Bounds from the relative motion of a pair: 8 bosons in a 3D trap at coupling 2

In the 3D continuum and in oscillator units, 8 bosons have H = Σ (pᵢ² + rᵢ²)/2 + Σ 2/rᵢⱼ, with 28 pairs. Bound the lowest energy E.

Final and intermediate bounds are rounded outwards (lower ones down, upper ones up), with their coefficients rounded in the safe direction. Gaps come from the printed bounds.

1. Hall and Post's identity. Σ pᵢ² = ((Σ pᵢ)² + Σ (pᵢ − pⱼ)²)/8, and the same holds for positions. So H is the centre of mass, at 3/2, plus 1/4 of a sum over pairs of h = −∇² + r²/4 + 8/r.

2. The pair. If φu > 0 and Q = r(h − ε)(φu)/φ ≥ 0, then h ≥ ε at that angular momentum, by Barta's inequality. The polynomial u is the series solution of Q = 0, cut off and rounded down.
ε = 5.2, φ = exp(−0.105r²): Q = −ru″ − (2 − 0.42r²)u′ + (8 − 4.57r + 0.2059r³)u.
Then u = 1 + 4r gives Q ≥ 27.4r − 16.6r² + 0.205r³ + 0.823r⁴ ≥ r(r − 2.512)²(4.3397 + 0.823r), term by term.
ε = 5.49, φ = exp(−0.195r²): Q = −ru″ − (2 − 0.78r²)u′ + (8 − 4.32r + 0.0979r³)u.
Then u = 1 + 4r + 4.6r² gives Q ≥ 0.08r + 22.6r² − 12.6r³ + 0.391r⁴ + 0.450r⁵ ≥ r²(r − 2.78)²(2.893 + 0.450r), term by term.
ε = 5.62, φ = exp(−0.23r²): Q = −ru″ − (2 − 0.92r²)u′ + (8 − 4.24r + 0.0384r³)u.
Then u = 1 + 4r + 4.62r² + 1.97r³ gives Q ≥ 0.04r + 0.04r² + 4.710r³ − 2.762r⁴ + 0.1774r⁵ + 0.07564r⁶ ≥ r³(r − 2.8)²(0.600 + 0.07564r), term by term.
The first polynomial gives E ≥ 3/2 + 7·5.2 = 37.9, and the last E ≥ 3/2 + 7·5.62 = 40.84.

3. A trial state. With all 8 in exp(−r²/2), the relative motion has the oscillator energy 21/2, half of it kinetic, and Σ⟨1/rᵢⱼ⟩ = 28·√(2/π) ≤ 22.341.

4. The upper bound. Stretching only the relative coordinates by t gives ⟨H⟩ ≤ 3/2 + 21/(4t²) + 21t²/4 + 44.682/t. At t = 1.7, E ≤ 44.78.

Result: 40.84 ≤ E ≤ 44.78. Relative to the trial energy's rise above the free level, 44.78 − 12 = 32.78, the gaps are 21.0% (first polynomial) and 12.0% (last polynomial). The pair's numerical solution, which guided each ε, would raise 40.84 to 41.13 (uncertified).

Second case. 8 bosons have H = Σ (pᵢ² + rᵢ²)/2 + Σ 3.8/rᵢⱼ, with 28 pairs.

1. Hall and Post's identity. Σ pᵢ² = ((Σ pᵢ)² + Σ (pᵢ − pⱼ)²)/8, and the same holds for positions. So H is the centre of mass, at 3/2, plus 1/4 of a sum over pairs of h = −∇² + r²/4 + 15.2/r.

2. The pair.
ε = 7.6, φ = exp(−0.08r²): Q = −ru″ − (2 − 0.32r²)u′ + (15.2 − 7.12r + 0.2244r³)u.
Then u = 1 + 7.6r gives Q ≥ 108r − 51.7r² + 0.224r³ + 1.70r⁴ ≥ r(r − 3.141)²(10.903 + 1.70r), term by term.
ε = 7.8, φ = exp(−0.14r²): Q = −ru″ − (2 − 0.56r²)u′ + (15.2 − 6.96r + 0.1716r³)u.
Then u = 1 + 7.6r + 18r² gives Q ≥ 0.56r + 224r² − 105r³ + 1.30r⁴ + 3.08r⁵ ≥ r²(r − 3.24)²(21.25 + 3.08r), term by term.
ε = 7.98, φ = exp(−0.175r²): Q = −ru″ − (2 − 0.7r²)u′ + (15.2 − 6.93r + 0.1275r³)u.
Then u = 1 + 7.6r + 18.0r² + 18.8r³ gives Q ≥ 0.59r + 0.652r² + 186.3r³ − 89.84r⁴ + 2.295r⁵ + 2.397r⁶ ≥ r³(r − 3.230)²(17.779 + 2.397r), term by term.
ε = 8.10, φ = exp(−0.21r²): Q = −ru″ − (2 − 0.84r²)u′ + (15.2 − 6.84r + 0.0736r³)u.
Then u = 1 + 7.6r + 18.1r² + 19.1r³ + 9.84r⁴ gives Q ≥ 0.08r + 0.32r² + 0.1976r³ + 67.61r⁴ − 32.92r⁵ + 1.405r⁶ + 0.7242r⁷ ≥ r⁴(r − 3.30)²(6.184 + 0.7242r), term by term.
The first polynomial gives E ≥ 3/2 + 7·7.6 = 54.7, and the last E ≥ 3/2 + 7·8.10 = 58.2.

3. A trial state. As in the last case.

4. The upper bound. Stretching only the relative coordinates by t gives ⟨H⟩ ≤ 3/2 + 21/(4t²) + 21t²/4 + 84.896/t. At t = 2.05, E ≤ 66.23.

Result: 58.2 ≤ E ≤ 66.23. Relative to the trial energy's rise above the free level, 66.23 − 12 = 54.23, the gaps are 21.3% (first polynomial) and 14.8% (last polynomial). The pair's numerical solution would raise 58.2 to 58.85 (uncertified).

Third case. 8 bosons have H = Σ (pᵢ² + rᵢ²)/2 + Σ 6/rᵢⱼ, with 28 pairs.

1. Hall and Post's identity. Σ pᵢ² = ((Σ pᵢ)² + Σ (pᵢ − pⱼ)²)/8, and the same holds for positions. So H is the centre of mass, at 3/2, plus 1/4 of a sum over pairs of h = −∇² + r²/4 + 24/r.

2. The pair.
ε = 10.2, φ = exp(−0.08r²): Q = −ru″ − (2 − 0.32r²)u′ + (24 − 9.72r + 0.2244r³)u.
Then u = 1 + 12r gives Q ≥ 278.2r − 112.8r² + 0.2244r³ + 2.692r⁴ ≥ r(r − 3.710)²(20.199 + 2.692r), term by term.
ε = 10.4, φ = exp(−0.13r²): Q = −ru″ − (2 − 0.52r²)u′ + (24 − 9.62r + 0.1824r³)u.
Then u = 1 + 12r + 46r² + 82r³ gives Q ≥ 2.38r + 10.8r² + 1570r³ − 659r⁴ + 8.39r⁵ + 14.9r⁶ ≥ r³(r − 3.657)²(117.36 + 14.9r), term by term.
ε = 10.56, φ = exp(−0.17r²): Q = −ru″ − (2 − 0.68r²)u′ + (24 − 9.54r + 0.1344r³)u.
Then u = 1 + 12r + 46.4r² + 83.9r³ + 81.7r⁴ gives Q ≥ 0.06r + 0.48r² + 0.1824r³ + 1333r⁴ − 551.0r⁵ + 11.27r⁶ + 10.98r⁷ ≥ r⁴(r − 3.763)²(93.905 + 10.98r), term by term.
ε = 10.73, φ = exp(−0.22r²): Q = −ru″ − (2 − 0.88r²)u′ + (24 − 9.41r + 0.0564r³)u.
Then u = 1 + 12r + 46.43r² + 84.33r³ + 83.43r⁴ + 47.73r⁵ + 15.63r⁶ gives Q ≥ 0.01r + 0.1869r³ + 0.1827r⁴ + 0.27595r⁵ + 140.74r⁶ − 59.847r⁷ + 2.6919r⁸ + 0.88153r⁹ ≥ r⁶(r − 3.85)²(9.479 + 0.88153r), term by term.
The first polynomial gives E ≥ 3/2 + 7·10.2 = 72.9, and the last E ≥ 3/2 + 7·10.73 = 76.61.

3. A trial state. As in the last case.

4. The upper bound. Stretching only the relative coordinates by t gives ⟨H⟩ ≤ 3/2 + 21/(4t²) + 21t²/4 + 134.05/t. At t = 2.36, E ≤ 88.49.

Result: 76.61 ≤ E ≤ 88.49. Relative to the trial energy's rise above the free level, 88.49 − 12 = 76.49, the gaps are 20.4% (first polynomial) and 15.5% (last polynomial). The pair's numerical solution would raise 76.61 to 77.01 (uncertified).